Temple's inequality for a Hulthén potential with exponential terms

(a) A particle in three dimensions has H = −∇² + V with V = −16/(e^r − 1) + 2e^(−r) + 2e^(−2r) (ħ²/2m = 1). E₀ is its lowest energy. Enclose E₀ from the mean and variance of H in simple states, with a proved bound on the next level.
(b) As in (a), with V = −16/(e^r − 1) + 2e^(−r) + 6e^(−2r).
(c) As in (a), with V = −16/(e^r − 1) + 2e^(−r) + 10e^(−2r).

Bounds are rounded outwards (lower ones down, upper ones up), and energy variances are rounded up. Gaps and percentages come from the rounded numbers as printed.

(a) The ground state has no node, so work among s states. On u = rψ, with u(0) = 0, H acts as −u″ + Vu. Put z = 1 − e^(−r) ∈ (0, 1), so that z′ = 1 − z and V = −16/z + 20 − 6z + 2z².

Let E₁ be the bottom of the rest of the spectrum in this sector. The Hulthén potential V₀ = −17/z has levels eₙ = −(17 + (n + 1)²)²/(2n + 2)² while (n + 1)² < 17, and a continuum from −17. Since
  z(V − V₀ − 17) = 1 + 3z − 6z² + 2z³ = (1 − z)[z(4 − 2z) + 1] ≥ 0
min–max gives E₁ ≥ −441/16 + 17 = −169/16.

If E₁ ≥ ρ, then (H − E₀)(H − ρ) ≥ 0, so a state of mean energy η < ρ and variance σ² gives Temple's bounds η − σ²/(ρ − η) ≤ E₀ ≤ η. Take ρ = −169/16.

For u = (1 − z/2)φ with φ = z e^(−7r), (H + 53)u = (−2z + 5z² − z³)φ. Averaging over the normalized φ², ⟨zⁿ⁺¹⟩/⟨zⁿ⟩ = (n + 3)/(n + 17), so ⟨z⟩ = 3/17, ⟨z²⟩ = 2/51, ⟨z³⟩ = 10/969, ⟨z⁴⟩ = 1/323, ⟨z⁵⟩ = 1/969 and ⟨z⁶⟩ = 4/10659. Then
  ‖u‖² = ⟨1 − z + z²/4⟩ = 1 − 3/17 + 1/102 = 5/6
  (u, (H + 53)u) = ⟨−2z + 6z² − 7z³/2 + z⁴/2⟩ = −6/17 + 4/17 − 35/969 + 1/646 = −295/1938
  ‖(H + 53)u‖² = ⟨4z² − 20z³ + 29z⁴ − 10z⁵ + z⁶⟩ = 8/51 − 200/969 + 29/323 − 10/969 + 4/10659 = 1/33
so η = −53 + (−295/1938)/(5/6) = −17178/323 and σ² = (1/33)/(5/6) − (59/323)² < 0.003. Thus E₀ ≥ −17178/323 − 0.003/(−169/16 + 17178/323) > −53.182733.

So −53.182733 ≤ E₀ ≤ −53.182662, a gap of 0.00013% of the binding energy. Numerically (uncertified) E₀ ≈ −53.1826868. On the same scale the lower bound misses it by under 0.0001%, and the upper by under 0.0001%. By Eckart's inequality this state has a squared overlap of at least (ρ − η)/(ρ − E₀) ≥ (220261/5168)/(−169/16 + 53.182733) ≥ 0.9999983 with the true one.

(b) Put z = 1 − e^(−r) ∈ (0, 1), so that z′ = 1 − z and V = −16/z + 24 − 14z + 6z².

The Hulthén potential V₀ = −17/z has levels eₙ = −(17 + (n + 1)²)²/(2n + 2)² while (n + 1)² < 17, and a continuum from −17. Since
  z(V − V₀ − 17) = 1 + 7z − 14z² + 6z³ = (1 − z)[z(8 − 6z) + 1] ≥ 0
min–max gives E₁ ≥ −441/16 + 17 = −169/16.

Take ρ = −169/16.

For u = (1 − z/2)φ with φ = z e^(−7r), (H + 50)u = (1 − 21z/2 + 13z² − 3z³)φ. Averaging over the normalized φ², ⟨zⁿ⁺¹⟩/⟨zⁿ⟩ = (n + 3)/(n + 17), so ⟨z⟩ = 3/17, ⟨z²⟩ = 2/51, ⟨z³⟩ = 10/969, ⟨z⁴⟩ = 1/323, ⟨z⁵⟩ = 1/969 and ⟨z⁶⟩ = 4/10659. Then
  ‖u‖² = ⟨1 − z + z²/4⟩ = 1 − 3/17 + 1/102 = 5/6
  (u, (H + 50)u) = ⟨1 − 11z + 73z²/4 − 19z³/2 + 3z⁴/2⟩ = 1 − 33/17 + 73/102 − 5/51 + 3/646 = −103/323
  ‖(H + 50)u‖² = ⟨1 − 21z + 545z²/4 − 279z³ + 232z⁴ − 78z⁵ + 9z⁶⟩ = 1 − 63/17 + 545/102 − 930/323 + 232/323 − 26/323 + 12/3553 = 8509/21318
so η = −50 + (−103/323)/(5/6) = −81368/1615 and σ² = (8509/21318)/(5/6) − (618/1615)² < 0.333. Thus E₀ ≥ −81368/1615 − 0.333/(−169/16 + 81368/1615) > −50.3911.

So −50.3911 ≤ E₀ ≤ −50.3826, a gap of 0.017% of the binding energy. Numerically (uncertified) E₀ ≈ −50.38709. On the same scale the lower bound misses it by 0.0080%, and the upper by 0.0089%. By Eckart's inequality this state has a squared overlap of at least (ρ − η)/(ρ − E₀) ≥ (1028953/25840)/(−169/16 + 50.3911) ≥ 0.99978 with the true one.

(c) Put z = 1 − e^(−r) ∈ (0, 1), so that z′ = 1 − z and V = −16/z + 28 − 22z + 10z².

The Hulthén potential V₀ = −17/z has levels eₙ = −(17 + (n + 1)²)²/(2n + 2)² while (n + 1)² < 17, and a continuum from −17. Since
  z(V − V₀ − 17) = 1 + 11z − 22z² + 10z³ = (1 − z)[z(12 − 10z) + 1] ≥ 0
min–max gives E₁ ≥ −441/16 + 17 = −169/16.

Take ρ = −169/16.

For u = (1 − z/2)φ with φ = z e^(−7r), (H + 48)u = (3 − 39z/2 + 21z² − 5z³)φ. Averaging over the normalized φ², ⟨zⁿ⁺¹⟩/⟨zⁿ⟩ = (n + 3)/(n + 17), so ⟨z⟩ = 3/17, ⟨z²⟩ = 2/51, ⟨z³⟩ = 10/969, ⟨z⁴⟩ = 1/323, ⟨z⁵⟩ = 1/969 and ⟨z⁶⟩ = 4/10659. Then
  ‖u‖² = ⟨1 − z + z²/4⟩ = 1 − 3/17 + 1/102 = 5/6
  (u, (H + 48)u) = ⟨3 − 21z + 123z²/4 − 31z³/2 + 5z⁴/2⟩ = 3 − 63/17 + 41/34 − 155/969 + 5/646 = 337/969
  ‖(H + 48)u‖² = ⟨9 − 117z + 2025z²/4 − 849z³ + 636z⁴ − 210z⁵ + 25z⁶⟩ = 9 − 351/17 + 675/34 − 2830/323 + 636/323 − 70/323 + 100/10659 = 25709/21318
so η = −48 + (337/969)/(5/6) = −76846/1615 and σ² = (25709/21318)/(5/6) − (674/1615)² < 1.28. Thus E₀ ≥ −76846/1615 − 1.28/(−169/16 + 76846/1615) > −47.618.

So −47.618 ≤ E₀ ≤ −47.582, a gap of 0.076% of the binding energy. Numerically (uncertified) E₀ ≈ −47.6006. On the same scale the lower bound misses it by 0.037%, and the upper by 0.039%. By Eckart's inequality this state has a squared overlap of at least (ρ − η)/(ρ − E₀) ≥ (956601/25840)/(−169/16 + 47.618) ≥ 0.99904 with the true one.